Weighted clusters for the spin-1/2 Heisenberg model on a bond-depleted face-centred cubic lattice, J = (1, 0.3, 1)

Spins 1/2 sit on an infinite face-centred cubic lattice with 1/6 of its bonds removed. Its 3D cell has three sites (A1 to A3), and A2(−1,1,0) is A2 shifted by (−1,1,0) cells. Each cell's 15 bonds form three symmetry classes:
class 1, J₁ = 1: A1–A2, A1–A2(−1,1,0), A1–A3(0,0,−1), A1–A3(−1,0,−1), A2–A3, A2–A3(0,−1,0) (making a connected net)
class 2, J₂ = 0.3: A1–A2(−1,0,0), A1–A3(0,−1,−1), A2–A3(1,−1,0) (making chains)
class 3, J₃ = 1: A1–A1(1,0,0), A1–A1(1,−1,0), A2–A2(0,1,0), A2–A2(1,−1,0), A3–A3(1,0,0), A3–A3(0,1,0) (making sheets)
H = Σ J Sᵢ·Sⱼ counts each bond once, with ħ = 1. Bound the ground-state energy per site, e.

Bounds are rounded outwards (lower ones down, upper ones up). Unless stated otherwise, gaps and percentages come from the printed numbers.

Let c₁, c₂, c₃ be the means of ⟨S·S⟩ over each class. Then e = 2c₁ + 0.3 c₂ + 2c₃. Adding angular momenta shows 4c₃ ≥ −3/2 on a four-arm star (A1, A1(1,0,0), A1(−1,0,0), A1(1,−1,0), A1(−1,1,0)), c₁ + c₂ + c₃ ≥ −3/4 on a triangle (A1, A2, A1(1,0,0)) and 2c₁ + c₃ ≥ −3/4 on a triangle (A1, A1(1,0,0), A3(0,0,−1)). Multiplying by 0.2125, 0.3 and 0.85 and summing gives e ≥ −1.1813.

Any state bounds e from above. These repeat a unit along the given cell vectors, perhaps with commuting or disjoint gates on top, so that interval arithmetic can evaluate them on the infinite lattice.
optimized unit | repeated by | e ≤
twelve unentangled spins | (2,0,0) (0,2,0) (0,0,1) | −0.5094
twelve spins with 60 commuting gates exp(−iθSᶻSᶻ), one a bond, in local axes | (2,0,0) (0,2,0) (0,0,1) | −0.6702
one 12-site cluster | (2,0,0) (0,2,0) (0,0,1) | −0.6203
one 12-site cluster joined by three 4-site gates | (2,0,0) (0,2,0) (0,0,1) | −0.6739

For Anderson's cluster bound, spread one cell's total couplings, 6 for c₁, 0.9 for c₂ and 6 for c₃, over the matching terms in a cluster, to make an operator W. Averaged over its symmetry copies, ⟨W⟩ = 3e in the ground state, so e ≥ λ/3 for its lowest eigenvalue λ. The weights can be tuned, and other terms added with weights that cancel over equivalent places, since neither changes that average. These are six of 48 clusters tried with tuned weights, each the best trade-off of bound and simplicity in its size range, except V, picked as a weaker contrast:
I, a triangle with two of its 19 neighbours: A1, A1(1,0,0), A3(0,0,−1), A1(0,1,0), A3(1,0,−1)
II, a square with four of its 23 neighbours: A1, A2, A2(0,−1,0), A2(−1,0,0), A1(1,−1,0), A1(0,−1,0), A2(−1,1,0), A2(−1,−1,0)
III, A1 with its ten neighbours: A1, A1(1,0,0), A1(−1,1,0), A2, A3(−1,0,−1), A3(0,0,−1), A2(−1,1,0), A1(−1,0,0), A1(1,−1,0), A2(−1,0,0), A3(0,−1,−1)
IV, A1 with its ten neighbours and two further sites: A1, A1(1,0,0), A1(−1,1,0), A2, A3(−1,0,−1), A3(0,0,−1), A2(−1,1,0), A1(−1,0,0), A1(1,−1,0), A2(−1,0,0), A3(0,−1,−1), A2(−2,1,0), A3(1,−1,−1)
V, a class-3 square with eight of its 24 neighbours and one further site: A1, A1(1,0,0), A1(0,1,0), A1(−1,1,0), A1(1,1,0), A1(−1,2,0), A1(0,2,0), A2(0,1,0), A3(−1,1,−1), A3(0,1,−1), A2(−1,2,0), A2, A3(−1,0,−1)
VI, A1 with its ten neighbours and three further sites: A1, A1(−1,0,0), A1(1,−1,0), A1(0,−1,0), A2(−1,0,0), A3(0,−1,−1), A2, A3(−1,0,−1), A3(0,0,−1), A2(−1,1,0), A1(1,0,0), A1(−1,1,0), A2(−2,1,0), A3(1,−1,−1)

The table has certified lower bounds on e, with the number of free weights in brackets. The gap is from a row's best bound to the best trial state's energy, relative to that energy's magnitude, 0.6739.
cluster | sites | bonds by class | equal weights | tuned weights | added pair terms | added four-site terms | gap | seconds
I | 5 | 3+1+3 | −1.3801 | −1.0936 (4) | none free | none free | 62% | <0.1
II | 8 | 5+3+7 | −1.2249 | −1.0089 (12) | −1.0058 (16) | −0.9739 (41) | 45% | 0.2
III | 11 | 10+4+8 | −1.1133 | −0.8443 (8) | −0.8317 (15) | −0.8269 (36) | 23% | 2
IV | 13 | 12+6+10 | −1.0784 | −0.8413 (11) | −0.8265 (22) | not run | 23% | 3
V | 13 | 10+6+12 | −1.1014 | −0.8659 (11) | −0.8209 (23) | not run | 22% | 3
VI | 14 | 14+6+12 | −1.0693 | −0.8391 (13) | −0.8146 (29) | not run | 21% | 7
On VI, tuned weights close 58% of the gap from −1.0693 and added pair terms 6.2%.

Number the sites of VI from 1 to 14. Each row's terms share its weight evenly.
for | terms | equal weight | mean in a ground state of that W | tuned weight
c₁ | 1–7, 1–8 | 6/7 | 0.038 | 1.92
c₁ | 1–9, 1–10 | 6/7 | 0.021 | 1.7
c₁ | 2–5, 3–6 | 6/7 | 0.167 | 0.49
c₁ | 2–8, 3–7 | 6/7 | −0.200 | 0.82
c₁ | 2–13, 3–14 | 6/7 | −0.296 | 0.14
c₁ | 4–5, 4–6 | 6/7 | −0.212 | 0.14
c₁ | 9–11, 10–12 | 6/7 | −0.398 | 0.79
c₂ | 1–5, 1–6 | 0.3 | −0.128 | 0.66
c₂ | 7–11, 8–12 | 0.3 | −0.317 | 0.39
c₂ | 11–14, 12–13 | 0.3 | −0.285 | −0.15
c₃ | 1–2, 1–3 | 1 | −0.391 | 2.67
c₃ | 1–11, 1–12 | 1 | −0.187 | 2.64
c₃ | 2–4, 3–4 | 1 | −0.387 | 0.23
c₃ | 5–10, 6–9 | 1 | −0.326 | 0.2
c₃ | 5–13, 6–14 | 1 | −0.531 | 0.07
c₃ | 7–10, 8–9 | 1 | −0.413 | 0.19
Equal weights let c₁ be −0.398 on 9–11 but 0.167 on the equivalent 2–5. Tuning gives these two terms the weights 0.40 and 0.25, and both means become −0.099 in a mixture of the tuned W's lowest states. For total Sᶻ = 0, 1, 2, 3, 4, W's lowest levels are −2.5180, −2.5180, −2.5180, −2.5170, −2.4537, and no other sector goes below the least of them. With these rounded weights, interval Cholesky factorization proves W ≥ −2.5180, so e ≥ −0.8394. The table's −0.8391 comes from a separate certificate, with the weights tuned to seven decimals.

That optimum still tells apart operators that the lattice makes equivalent. Added terms equalize the sets (a), (b) and (c) in turn, each the best of up to four tried, using five of the 16 further free weights.
set | added terms | mean just before its turn | weight
(a) | S·S on 2–7, 3–8 | 0.063 | 0.195
(a) | S·S on 4–9, 4–10 | −0.101 | −0.195
(b) | S·S on 2–10, 3–9 | 0.093 | 0.161
(b) | S·S on 4–7, 4–8 | −0.057 | −0.161
(c) | S·S on 1–13, 1–14 | 0.046 | −0.03
(c) | S·S on 2–6, 3–5 | 0.001 | −0.243
(c) | S·S on 5–12, 6–11 | 0.058 | 0.024
(c) | S·S on 9–12, 10–11 | 0.121 | 0.249
The 16 earlier weights are now 2.013, 1.888, 0.56, 0.684, 0.134, 0.124, 0.597, 0.591, 0.458, −0.149, 2.662, 2.477, 0.3, 0.197, 0.054, 0.31. With this rounding, W ≥ −2.4711, so e ≥ −0.8237, a gain of 0.0157. With unrounded weights, the three steps bring 40%, 23% and 37% of the gain. The table's −0.8146 comes from a separate certificate, with all 29 free weights tuned to seven decimals.

The best lower bound is the table's entry for VI with added pair terms, whose certificate isn't printed. So −0.8146 ≤ e ≤ −0.6739, which is 0.1645 to 0.3052 below the unentangled state's −0.5094.
uncertified mean | optimum of cluster VI | best trial state | difference × coefficient in e
c₁ | −0.0828 | −0.0491 | 0.0674
c₂ | −0.0313 | 0.0059 | 0.0112
c₃ | −0.3197 | −0.2888 | 0.0618
The last column adds up to 0.1404, which differs from cluster VI's gap of 0.1407 owing to rounding.

Retuning cluster IV, without added terms, at other values of J₃ gives these bounds, beside its uncertified means:
J₃ | e ≥ | c₁ | c₂ | c₃
0.25 | −0.6768 | −0.36 | −0.21 | 0.21
0.5 | −0.6314 | −0.29 | −0.13 | −0.01
0.75 | −0.6990 | −0.16 | −0.04 | −0.24
1.25 | −1.0064 | −0.07 | −0.02 | −0.34
1.5 | −1.1806 | −0.06 | −0.01 | −0.35
2 | −1.5403 | −0.04 | −0.01 | −0.36
Used as a trial state at another J₃, the original ground state has energy e + (2c₃)(J₃ − 1), which can't be below that row's bound. Since e ≤ −0.6739, J₃ = 2 gives c₃ ≥ (−1.5403 + 0.6739)/2 ≥ −0.434 and J₃ = 0.5 gives c₃ ≤ (−0.6314 + 0.6739)/(−1) ≤ −0.042.